Spin-polarized electrons in a Landau level at ν = 5/11 with V₁, V₃, V₅ and V₇ repulsion: bounds in the thermodynamic limit

Spin-polarized electrons are restricted to a Landau level of the infinite plane, at filling ν = 5/11. Pairs of relative angular momentum m have the energies V₁ = 1, V₃ = 1, V₅ = 1 and V₇ = 1, and the others none. The magnetic length is 1. Bound e, the least energy per particle of a translation-invariant state.

Bounds are rounded outwards (lower ones down, upper ones up). Gaps come from the printed numbers.

Uniform Hartree–Fock has e₀ = 2ν Σ V_m = 40/11. Fourier components b_G of the local filling add Σ b_G² U(G)/(2ν), where U = 4 Σ V_m L_m(G²) exp(−G²/2) = (16 − 64 G² + 68 G⁴ − (92/3) G⁶ + (20/3) G⁸ − (11/15) G¹⁰ + (7/180) G¹² − (1/1260) G¹⁴) exp(−G²/2). These periodic states (the crystals are triangular), averaged over translations, bound e from above. Each shows its first shells with |b_G| > 0.002, with U at the unrounded G, and r collects the other shells and the rounding.
Stripes of wave number 0.9, G ≈ 0.90, 1.80, 2.70: e₀ + (11/10)·[2·0.315²·(−3.267) + 2·0.045²·(−1.132) + 2·0.097²·(−0.499) + r] ≤ 2.895, with r ≈ −0.012.
Electron crystal, G ≈ 1.82, 3.15, 3.63: e₀ + (11/10)·[6·0.198²·(−1.204) + 6·0.044²·(−1.362) + 6·0.008²·(−0.951) + r] ≤ 3.306, with r ≈ −0.001.
Two-electron bubbles, G ≈ 1.28, 2.22, 2.57: e₀ + (11/10)·[6·0.177²·(−0.452) + 6·0.031²·(−1.407) + 6·0.057²·(−0.497) + r] ≤ 3.477, with r ≈ −0.043.
Three-electron bubbles, G ≈ 1.05, 1.82, 2.10: e₀ + (11/10)·[6·0.173²·(−2.478) + 6·0.039²·(−1.204) + 6·0.060²·(−1.689) + r] ≤ 3.059, with r ≈ −0.033.

The pair projector on m has the Fourier transform 4π L_m(q²) exp(−q²/2), with Laguerre's L_m. A positive-definite interaction costs at least its Hartree energy less its self-energy, which for that projector is ν − (−1)^m per particle. Pairs with even m don't occur, so their energies can be changed freely, and the others can be lowered. So use any pair energies w_m with w_m ≤ V_m for odd m and P(x) = Σ w_m L_m(x) ≥ 0 for x = q² ≥ 0. Then e ≥ −(6/11) Σ_even w_m + (16/11) Σ_odd w_m.
With w₀, …, w₄ = 1.9, 1, 0.79, 0.43, 0.22, Σ w_m L_m(x) = 4.34 − 4.75 x + 3.4 x²/2! − 1.31 x³/3! + 0.22 x⁴/4!. An exact root count shows P ≥ 0, with local minima of 0.0067 at q ≈ 1.50 and 0.10 at q ≈ 3.10. So e ≥ (−6/11)·2.91 + (16/11)·1.43 ≥ 0.492.
With w₀, …, w₈ = 2.643, 1, 1.252, 1, 1.071, 0.998, 0.857, 0.512, 0.238, Σ w_m L_m(x) = 9.571 − 26.408 x + 50.929 x²/2! − 63.652 x³/3! + 53.496 x⁴/4! − 30.22 x⁵/5! + 11.105 x⁶/6! − 2.416 x⁷/7! + 0.238 x⁸/8!. An exact root count shows P ≥ 0, with local minima of 0.0010 at q ≈ 0.98, 0.0061 at q ≈ 2.20, 0.18 at q ≈ 3.49 and 5.6 at q ≈ 4.75. So e ≥ (−6/11)·6.061 + (16/11)·3.51 ≥ 1.799.

The table gives the best such bound, with w_m to six places, as more m are used, so its rows are separate certificates that can beat the more coarsely rounded working above. It also describes the dual optimum (uncertified): the rings where P = 0, which carry all its structure factor, and its pairs per particle in each channel, which would be 10/11 without correlations.
m ≤ | e ≥ | gap | first rings, q | pairs, m = 1, 3, … | time
0 | 0.000 | 391% | – | – | 4 ms
2 | 0.000 | 391% | – | – | 60 ms
4 | 0.499 | 323% | 1.50, 3.12 | 0.50, 0 | 0.3 s
6 | 1.130 | 238% | 1.15, 2.63, 4.00 | 0.87, 0.26, 0 | 0.3 s
8 | 1.802 | 148% | 0.98, 2.19, 3.50 | 0.83, 0.97, 0, 0 | 0.3 s
12 | 1.816 | 146% | 0.99, 2.19, 3.48 | 0.80, 0.99, 0.02, 0 | 0.5 s
20 | 1.820 | 145% | 0.99, 2.18, 3.48 | 0.77, 1.05, 0, 0 | 0.5 s
32 | 1.841 | 142% | 0.97, 2.18, 3.44 | 0.83, 0.98, 0.04, 0 | 1 s
So 1.841 ≤ e ≤ 2.895, with the lower bound from the row m ≤ 32, whose own certificate isn't printed. Gaps are shares of e₀ − 2.895 ≈ 0.741, and include the trial state's error.

Other fillings, with m ≤ 20:
ν | e ≥ | e ≤ | best state tried
1/6 | 0.000 | 0.521 | two-electron bubbles
1/4 | 0.284 | 1.039 | two-electron bubbles
1/3 | 0.799 | 1.751 | three-electron bubbles
2/5 | 1.341 | 2.403 | stripes of wave number 0.9
1/2 | 2.254 | 3.317 | stripes of wave number 0.9